Where Temple's bound loses for ¹A₁, ³A₁ and ³B₂ in LiH₅⁶⁺ (regular hexagon, R = 1.5 bohr)

Two electrons move in the continuum around fixed nuclei: Li, H(1), H(2), H(3), H(4) and H(5) go round a regular hexagon of side R, where R = 1.5. In atomic units Ĥ = h₁ + h₂ + 1/r₁₂, with h = −∇²/2 − 3/r_Li − 1/r_H(1) − 1/r_H(2) − 1/r_H(3) − 1/r_H(4) − 1/r_H(5). Energies omit the nuclear repulsion, 4·1/1.5 + 2·3/1.5 + 4·1/2.598 + 2·3/2.598 + 2·1/3 + 3/3 ≈ 12.182. The point group is C2v, with Li at (0, 0, 1.13), H(1) at (0, 1.30, 0.38), H(2) at (0, 1.30, −1.13) and H(3) at (0, 0, −1.88) and the others placed by symmetry. In each of the sectors ¹A₁ (totally symmetric), ³A₁ and ³B₂ (transforming like y), the levels are E₀ ≤ E₁ ≤ …, with each multiplet counted once. How is a trial function's residual spread over kinetic energy, and what does weighting it gain?

Bounds are rounded outwards (lower ones and ρ down, upper ones up), and gaps and percentages come from the printed numbers. Gaps, w and w·m are rounded up, and shares of ‖r‖² down.

Certified lower bounds on the levels of h include −6.964 (1a₁), −4.258 (2a₁), −4.006 (1b₂), −3.442 (3a₁), −3.151 (2b₂), −3.032 (4a₁) and −2.245 (3b₂). Their sums bound the levels of Ĥ, as the repulsion is positive. Bazley's projection, 1/r₁₂ ≥ (Q r₁₂ Q)⁻¹ with Q spanned by the pairs of 33 orbitals, restores part of it:

sector | some low configurations without repulsion | Bazley's E₀ ≥ | Bazley's E₁ ≥
¹A₁ | (1a₁)² −13.928, 1a₁ 2a₁ −11.222, 1a₁ 3a₁ −10.406 | −12.381 | −10.613
³A₁ | 1a₁ 2a₁ −11.222, 1a₁ 3a₁ −10.406, 1a₁ 4a₁ −9.996 | −10.671 | −9.904
³B₂ | 1a₁ 1b₂ −10.970, 1a₁ 2b₂ −10.115, 1a₁ 3b₂ −9.209 | −10.354 | −9.610

For a normalized ψ of K symmetrized correlated Gaussians, λ = ⟨Ĥ⟩ is an upper bound and r = (Ĥ − λ)ψ is the residual. If λ < ρ ≤ E₁, then (Ĥ − E₀)(Ĥ − ρ) ≥ 0, which gives Temple's E₀ ≥ λ − ‖r‖²/(ρ − λ). Even with half its kinetic energy, h is certified to stay above −14. So with T the electrons' kinetic energy and any s > 0, Ĥ + c ≥ (T + s)/2 for c = 28 + s/2. Dividing the product by Ĥ + c discounts the residual's short wavelengths, and gives the weighted bound E₀ ≥ λ − μ(ρ + c)/(ρ − λ) for a certified μ ≥ 2⟨r|(T + s)⁻¹|r⟩. Both norms are rounded up far enough to cover the rounding of λ.

Both norms come from m(t) = ⟨r|exp(−tT)|r⟩, in which kinetic energies above about 1/t are damped: ‖r‖² = m(0), and μ must be at least 2∫exp(−st)m(t)dt over t > 0. That integrand is convex, so trapezoids overestimate it, and any μ ≥ Σ w·m will do. The weight w is exp(−st) times the lengths of the intervals beside t, with 2/s for the unbounded one. Each sector's first table has m for several bases, and that sum for the largest, all rounded up. Its second compares some smaller bases' gaps with their error, estimated by the height δ of their λ above the best one.

¹A₁ has ρ = −10.613, s = 5 and c = 30.5:

t | m, K = 8 | m, K = 32 | m, K = 128 | w | w·m
0 | 13.4 | 3.33 | 0.500 | 1.00×10⁻⁶ | 5.00×10⁻⁷
1×10⁻⁶ | not computed | not computed | 0.0471 | 5.00×10⁻⁶ | 2.36×10⁻⁷
5×10⁻⁶ | not computed | not computed | 0.0165 | 1.90×10⁻⁵ | 3.14×10⁻⁷
2×10⁻⁵ | not computed | 0.613 | 0.00661 | 9.50×10⁻⁵ | 6.28×10⁻⁷
0.0001 | 5.61 | 0.188 | 0.00206 | 0.000480 | 9.89×10⁻⁷
0.0005 | 2.10 | 0.0557 | 0.000601 | 0.00190 | 1.15×10⁻⁶
0.002 | 0.784 | 0.0180 | 0.000203 | 0.00941 | 1.92×10⁻⁶
0.01 | 0.186 | 0.00457 | 5.65×10⁻⁵ | 0.0457 | 2.59×10⁻⁶
0.05 | 0.0334 | 0.00108 | 1.18×10⁻⁵ | 0.148 | 1.75×10⁻⁶
0.2 | 0.00680 | 0.000191 | 1.78×10⁻⁶ | 0.203 | 3.62×10⁻⁷

The sum is at most 1.05×10⁻⁵. With μ = 1.05×10⁻⁵ and λ = −12.222187 the gap is 1.05×10⁻⁵·19.887/1.609187 ≤ 0.000130, against Temple's 0.500/1.609187 ≤ 0.311. So E₀ ∈ [−12.222317, −12.222187].

K | λ | δ | ‖r‖² | μ | Temple gap/δ | weighted gap/δ
1 | −11.432 | 0.790 | 39.5 | 1.34 | 61 | 41
2 | −12.013 | 0.209 | 35.4 | 0.408 | 121 | 28
4 | −12.164 | 0.0582 | 23.0 | 0.120 | 255 | 26
8 | −12.207 | 0.0152 | 13.4 | 0.0303 | 553 | 25
16 | −12.2195 | 0.00269 | 7.47 | 0.00617 | 1729 | 28

³A₁ has ρ = −9.904, s = 10 and c = 33:

t | m, K = 8 | m, K = 32 | m, K = 128 | w | w·m
0 | 11.9 | 4.42 | 0.871 | 5.00×10⁻⁶ | 4.36×10⁻⁶
5×10⁻⁶ | not computed | not computed | 0.111 | 2.00×10⁻⁵ | 2.22×10⁻⁶
2×10⁻⁵ | not computed | not computed | 0.0473 | 9.50×10⁻⁵ | 4.50×10⁻⁶
0.0001 | not computed | 0.721 | 0.0161 | 0.000480 | 7.73×10⁻⁶
0.0005 | 2.87 | 0.271 | 0.00455 | 0.00190 | 8.65×10⁻⁶
0.002 | 0.953 | 0.122 | 0.00164 | 0.00932 | 1.53×10⁻⁵
0.01 | 0.390 | 0.0335 | 0.000522 | 0.0435 | 2.28×10⁻⁵
0.05 | 0.116 | 0.00662 | 0.000130 | 0.116 | 1.51×10⁻⁵
0.2 | 0.0189 | 0.00114 | 1.81×10⁻⁵ | 0.0474 | 8.58×10⁻⁷

The sum is at most 8.16×10⁻⁵. With μ = 8.16×10⁻⁵ and λ = −10.65539 the gap is 8.16×10⁻⁵·23.096/0.75139 ≤ 0.00251, against Temple's 0.871/0.75139 ≤ 1.16. So E₀ ∈ [−10.65790, −10.65539].

K | λ | δ | ‖r‖² | μ | Temple gap/δ | weighted gap/δ
2 | −10.423 | 0.232 | 24.3 | 0.303 | 202 | 58
4 | −10.539 | 0.116 | 17.2 | 0.104 | 234 | 33
8 | −10.616 | 0.0394 | 11.9 | 0.0517 | 424 | 43
16 | −10.643 | 0.0124 | 7.32 | 0.0178 | 799 | 45

³B₂ has ρ = −9.61, s = 10 and c = 33:

t | m, K = 8 | m, K = 32 | m, K = 128 | w | w·m
0 | 11.2 | 3.67 | 0.770 | 5.00×10⁻⁶ | 3.85×10⁻⁶
5×10⁻⁶ | not computed | not computed | 0.0924 | 2.00×10⁻⁵ | 1.85×10⁻⁶
2×10⁻⁵ | not computed | not computed | 0.0389 | 9.50×10⁻⁵ | 3.70×10⁻⁶
0.0001 | not computed | 0.514 | 0.0124 | 0.000480 | 5.96×10⁻⁶
0.0005 | 2.80 | 0.202 | 0.00388 | 0.00190 | 7.38×10⁻⁶
0.002 | 1.11 | 0.0799 | 0.00143 | 0.00932 | 1.34×10⁻⁵
0.01 | 0.490 | 0.0214 | 0.000436 | 0.0435 | 1.90×10⁻⁵
0.05 | 0.114 | 0.00502 | 0.000101 | 0.116 | 1.18×10⁻⁵
0.2 | 0.0172 | 0.000866 | 1.30×10⁻⁵ | 0.0474 | 6.17×10⁻⁷

The sum is at most 6.76×10⁻⁵. With μ = 6.76×10⁻⁵ and λ = −10.33042 the gap is 6.76×10⁻⁵·23.39/0.72042 ≤ 0.00220, against Temple's 0.770/0.72042 ≤ 1.07. So E₀ ∈ [−10.33262, −10.33042].

K | λ | δ | ‖r‖² | μ | Temple gap/δ | weighted gap/δ
2 | −10.067 | 0.263 | 23.5 | 0.336 | 196 | 65
4 | −10.213 | 0.117 | 16.8 | 0.117 | 238 | 39
8 | −10.290 | 0.0404 | 11.2 | 0.0567 | 408 | 48

At most 2.72 m(t) of ‖r‖² can lie at kinetic energies T < 1/t, so the rest lies higher. That share is shown for the largest basis, using a lower bound on its ‖r‖². The table also gives the factors by which the error and the two norms fall as K grows, and the enclosure's width relative to the ionization energy (the ion's ground energy, from a separate trial function, less this level's upper bound: −6.957 + 12.222 = 5.265 for ¹A₁, −6.957 + 10.655 = 3.698 for ³A₁, −6.957 + 10.330 = 3.373 for ³B₂).

sector | share of ‖r‖² | K | δ falls by | μ by | ‖r‖² by | width | seconds for the largest basis
¹A₁ | 1 − 2.72·0.0471/0.499 ≥ 74% at T > 1000000 | 4 → 16 | 22 | 19 | 3.1 | 0.0025% | 45
³A₁ | 1 − 2.72·0.0473/0.870 ≥ 85% at T > 50000 | 4 → 16 | 9.4 | 5.8 | 2.3 | 0.068% | 40
³B₂ | 1 − 2.72·0.0389/0.769 ≥ 86% at T > 50000 | 2 → 8 | 6.5 | 5.9 | 2.1 | 0.065% | 39